Band bottom of a tetragonal array of antidots with space group P4/nmm

A particle in the infinite continuum has H = −∇²/(4π²) + V. The cell is spanned by perpendicular vectors of lengths 1, 1 and 1.25. With centres in fractional coordinates, V = 0.3 in balls of radius 0.28 centred at (1/4, 1/4, 0.05) and (3/4, 3/4, 0.95); and V = 0 elsewhere. Bound its least energy E₀.

Bounds are rounded outwards (lower ones down, upper ones up), and each term in a sum's upper bound is rounded up. Percentage widths come from the printed numbers.

The balls fill f = 2×(4π/3)×0.28³/1.25 ≈ 0.147124 of the cell. So ⟨V⟩ ≈ 0.044137, its variance is σ² ≈ 0.011293, and 0 ≤ E₀ ≤ 0.04414. Wave vectors are listed in the reciprocal basis, so exp(2πi G·r) is periodic for integers G = (h, j, l), and |G|² = h² + j² + 0.64l². The ground state is periodic, and every wave but the constant has kinetic energy t = |G|² ≥ 0.64. Temple's bound is ⟨V⟩ − σ²/(0.64 − ⟨V⟩) ≥ 0.0251. Capping all those t at 0.64 lowers H to 0.64 + V minus 0.64 times the projector on the constant. So E is a lower bound if 0.64 + V − E is positive, with harmonic mean at least 0.64. At E = 0.03107 that mean is 1/(0.147124/0.90893 + 0.852876/0.60893) ≈ 0.640009.

The Fourier coefficients are V(G) = V f F S, where F = 3(sin x − x cos x)/x³ at x = 2π|G| × radius, and S is the mean of exp(−2πi G·r) over the centres. Let w sum |V(G)|² over a set of equivalent G, so that by Parseval the w total σ². Among the first shells, it vanishes for (1, 0, 0). Off the constant, H ≥ t, so by the Schur complement any E below 0.64 with Σ w/(t − E) ≤ ⟨V⟩ − E is a lower bound. Try E = 0.03704, with F and w calculated from unrounded values:

G | count | t | x | F | S | w | w/(t − 0.03704) ≤
(0, 0, 1) | 2 | 0.64 | 1.41 | 0.815 | 0.951 | 0.0023432 | 0.003887
(1, 0, 1) | 8 | 1.64 | 2.25 | 0.576 | −0.309 | 0.000494 | 0.000309
(1, 1, 0) | 4 | 2 | 2.49 | 0.503 | −1 | 0.001973 | 0.001006
(0, 0, 2) | 2 | 2.56 | 2.81 | 0.402 | 0.809 | 0.000412 | 0.000164
(1, 1, 1) | 8 | 2.64 | 2.86 | 0.388 | −0.951 | 0.002127 | 0.000818
(1, 0, 2) | 8 | 3.56 | 3.32 | 0.253 | −0.588 | 0.000346 | 0.000099
(2, 0, 0) | 4 | 4 | 3.52 | 0.200 | −1 | 0.000312 | 0.000079

The remaining 0.003286, or 29% of σ², has t ≥ 4.56 and adds at most 0.000727. The total, 0.007089, is under ⟨V⟩ − E ≥ 0.007097, so E₀ ≥ 0.03704, which beats 0.03107.

Now keep all waves below t = Λ, and write [g] for a function's matrix in them. Schur's bound subtracts ([V²] − [V]²)/(Λ − E) from [V]. Capping the kinetic energy at Λ replaces [V] by [1/(Λ + V − E)]⁻¹ − Λ + E, since a positive g is at least [1/g]⁻¹. Either way, E is a lower bound if t plus that matrix has no eigenvalue below E.

waves | Λ | Ritz (upper) | Schur | capped | width/(⟨V⟩ − E₀) | time
1 | 0.640 | 0.045 | 0.025 | 0.031 | 246% | 5 ms
19 | 2.56 | 0.0395 | 0.0374 | 0.0375 | 35% | 5 ms
41 | 4.56 | 0.03863 | 0.03802 | 0.03804 | 10% | 7 ms
139 | 9.64 | 0.03855 | 0.03830 | 0.03830 | 4.4% | 38 ms
399 | 18.2 | 0.038463 | 0.038387 | 0.038388 | 1.3% | 0.3 s
1011 | 33.4 | 0.038449 | 0.038418 | 0.038418 | 0.55% | 3.1 s

So 0.038418 ≤ E₀ ≤ 0.038449. The table's percentages take ⟨V⟩ − E₀ as 0.005688. From 139 waves on, the width falls about as Λ^−1.7. The Ritz state has kinetic energy 0.0051, and 11% of its weight in the balls, which fill 15%.

Second-order perturbation theory has Σw/t ≈ 0.003661 + 0.000301 + 0.000987 + 0.000161 + 0.000806 + 0.000097 + 0.000078, plus at most 0.000721. Its energy, in [0.03732, 0.03805], is provably too low.

At other strengths:

V scaled by | ⟨V⟩ | capped, one wave | E₀ from 399 waves
−1 | −0.04414 | −0.06906 | [−0.05124, −0.05112]
0.25 | 0.01103 | 0.01001 | [0.010645, 0.010651]
1 | 0.04414 | 0.03107 | [0.038388, 0.038463]
4 | 0.17655 | 0.06360 | [0.10785, 0.10859]